How many s, p, d, f and g electrons does Gd¹⁰⁺ have?

Gd¹⁰⁺ (xenon-like gadolinium) has 54 electrons and a fixed nucleus, with H = Σᵢ(−½∇ᵢ² − 64/rᵢ) + W (continuum, nonrelativistic, atomic units), where W sums 1/rᵢⱼ over 1431 pairs. Let n count the electrons with orbital angular momentum l. Bound ⟨n⟩ in an exact ground state, of energy E.

Bounds are rounded outwards (lower ones down, upper ones up). The gap and percentages come from the printed numbers.

The Hartree–Fock determinant [Kr] 4d¹⁰ 4f⁶ 5s² ⁷F gives E ≤ −10793. So for any number t, a lower bound L on H + tn gives, in the ground state, t⟨n⟩ ≥ L − E ≥ L + 10793. Smearing the 54 electrons to Gaussians of width s lowers their repulsion, and their difference from a screening charge (charges q shaped like exp(−r²/a²)) has a positive Coulomb energy. Dropping that square gives Onsager's inequality W ≥ Σᵢu(rᵢ) − D, with u(r) = maxₛ[Σq erf(r/√(a² + s²))/r − 1/(√(2π)s)] and D = ΣΣqq′/√(π(a² + a′²)). That leaves independent electrons, whose lowest levels we add up. At t = 0, (q, a) = (1.8, 0.024), (6.5, 0.07), (17.6, 0.19), (27.5, 0.56) gives D ≤ 3866.96 (the unrounded sum of self-energies near 53.9, 241, 650, 539 and cross terms near 178, 187, 99.6, 638, 357, 924). At a few radii, with one term for each Gaussian and the smeared electron's self-energy last, adding the terms as rounded:

r | best s | u(r) | screened charge 64 − ru
0.01 | 0.016 | 68 + 101 + 104 + 55 − 25 = 303 | 61.0
0.03 | 0.021 | 49 + 95 + 103 + 55 − 19 = 283 | 55.5
0.1 | 0.042 | 17.9 + 59.6 + 93.7 + 54.7 − 9.5 = 216.4 | 42.4
0.3 | 0.098 | 6.0 + 21.7 + 55.9 + 49.9 − 4.1 = 129.4 | 25.2
1 | 0.33 | 1.80 + 6.50 + 17.60 + 26.69 − 1.21 = 51.38 | 12.6
3 | 1.3 | 0.60 + 2.16 + 5.86 + 9.14 − 0.31 = 17.45 | 11.7

Lower bounds on the filled levels of −½∇² − 64/r + u are 1s² −1758.09, 2s² −289.28, 2p⁶ −276.95, 3s² −70.03, 3p⁶ −64.30, 3d¹⁰ −53.35, 4s² −19.46, 4p⁶ −17.14, 4d¹⁰ −12.89, 5s² −7.56, 4f⁶ −7.48, so E ≥ −7146.46 − 3866.96 ≥ −11014. That gap, 221 or 2.0% of the upper bound's size, gets divided by t, so t can't be small, while a large t distorts the atom.

The term tn shifts every level of one l by t, so t > 0 bounds the count from below and t < 0 from above. Each time the screening is refitted and the levels are refilled. An l that the determinant leaves empty is only lowered. The table has the best t tried from a round series, and, if that gives information, a smaller and a larger one.

l | t | L | count
s | 150 | −10263 | ≥ 3.5
s | 300 | −9686 | ≥ 3.6
s | 700 | −8886 | ≥ 2.7
s | −15 | −11216 | ≤ 28.2
s | −30 | −11534 | ≤ 24.7
s | −70 | −12770 | ≤ 28.3
p | 30 | −10596 | ≥ 6.5
p | 70 | −10166 | ≥ 8.9
p | 150 | −9686 | ≥ 7.3
p | −15 | −11396 | ≤ 40.2
p | −30 | −11918 | ≤ 37.5
p | −70 | −13438 | ≤ 37.8
d | 20 | −10758 | ≥ 1.7
d | 50 | −10459 | ≥ 6.6
d | 100 | −10375 | ≥ 4.1
d | −30 | −11924 | ≤ 37.7
d | −70 | −13364 | ≤ 36.8
d | −150 | −16795 | ≤ 40.1
f | 5000 | −11006 | ≥ −0.1 (no information)
f | −20 | −11331 | ≤ 26.9
f | −50 | −12111 | ≤ 26.4
f | −100 | −13787 | ≤ 30.0
g | −10 | −11046 | ≤ 25.3
g | −20 | −11172 | ≤ 19.0
g | −50 | −11907 | ≤ 22.3

With the s levels raised by 300, (q, a) = (1.8, 0.025), (4.9, 0.066), (15.1, 0.18), (31.9, 0.52) gives D ≤ 3676.84 and, per electron, the lower bounds 1s² −1475.31, 2p⁶ −288.89, 3p⁶ −68.13, 3d¹⁰ −58.07, 4p⁶ −17.25, 4d¹⁰ −13.00, 4f¹⁴ −7.28, so H + tn ≥ −6008.86 − 3676.84 ≥ −9686. Compared with t = 0, the filling has 8 more in 4f, with 2 fewer in 2s, 2 fewer in 3s, 2 fewer in 4s and 2 fewer in 5s. Hence the s count is ≥ (−9686 + 10793)/300 ≥ 3.6.

With the p levels lowered by 30, (q, a) = (3.4, 0.032), (11.8, 0.11), (18.5, 0.29), (18.5, 1.4) gives D ≤ 3146.28 and, per electron, the lower bounds 1s² −1775.38, 2p⁶ −324.72, 2s² −307.16, 3p⁶ −111.54, 3s² −87.19, 3d¹⁰ −70.83, 4p⁶ −60.08, 5p⁶ −43.16, 6p⁶ −36.47, 7p⁶ −33.77, 8p² −32.51, so H + tn ≥ −8771.22 − 3146.28 ≥ −11918. Compared with t = 0, the filling has 6 more in 5p, 6 more in 6p, 6 more in 7p and 2 more in 8p, with 2 fewer in 4s, 10 fewer in 4d, 6 fewer in 4f and 2 fewer in 5s. Hence the p count is ≤ (−11918 + 10793)/(−30) ≤ 37.5.

With the f levels lowered by 50, (q, a) = (2.4, 0.027), (8.7, 0.088), (24, 0.26), (18.3, 0.98) gives D ≤ 3533.25 and, per electron, the lower bounds 1s² −1768.68, 2s² −298.24, 2p⁶ −286.27, 3s² −77.00, 3p⁶ −71.39, 4f¹⁴ −62.55, 3d¹⁰ −60.68, 5f¹² −55.07, so H + tn ≥ −8577.14 − 3533.25 ≥ −12111. Compared with t = 0, the filling has 8 more in 4f and 12 more in 5f, with 2 fewer in 4s, 6 fewer in 4p, 10 fewer in 4d and 2 fewer in 5s. Hence the f count is ≤ (−12111 + 10793)/(−50) ≤ 26.4.

Taking the best rows, and that each count lies between 0 and 54:

l | determinant | certified
s | 2 + 2 + 2 + 2 + 2 | 3.6 to 24.7
p | 6 + 6 + 6 | 8.9 to 37.5
d | 10 + 10 | 6.6 to 36.8
f | 6 | 0.0 to 26.4
g | 0 | 0.0 to 19.0

The lower bounds account for 19.1 of the 54 electrons, or 35%. The table shows a positive mean count for s, p and d, and leaves that open for f and g.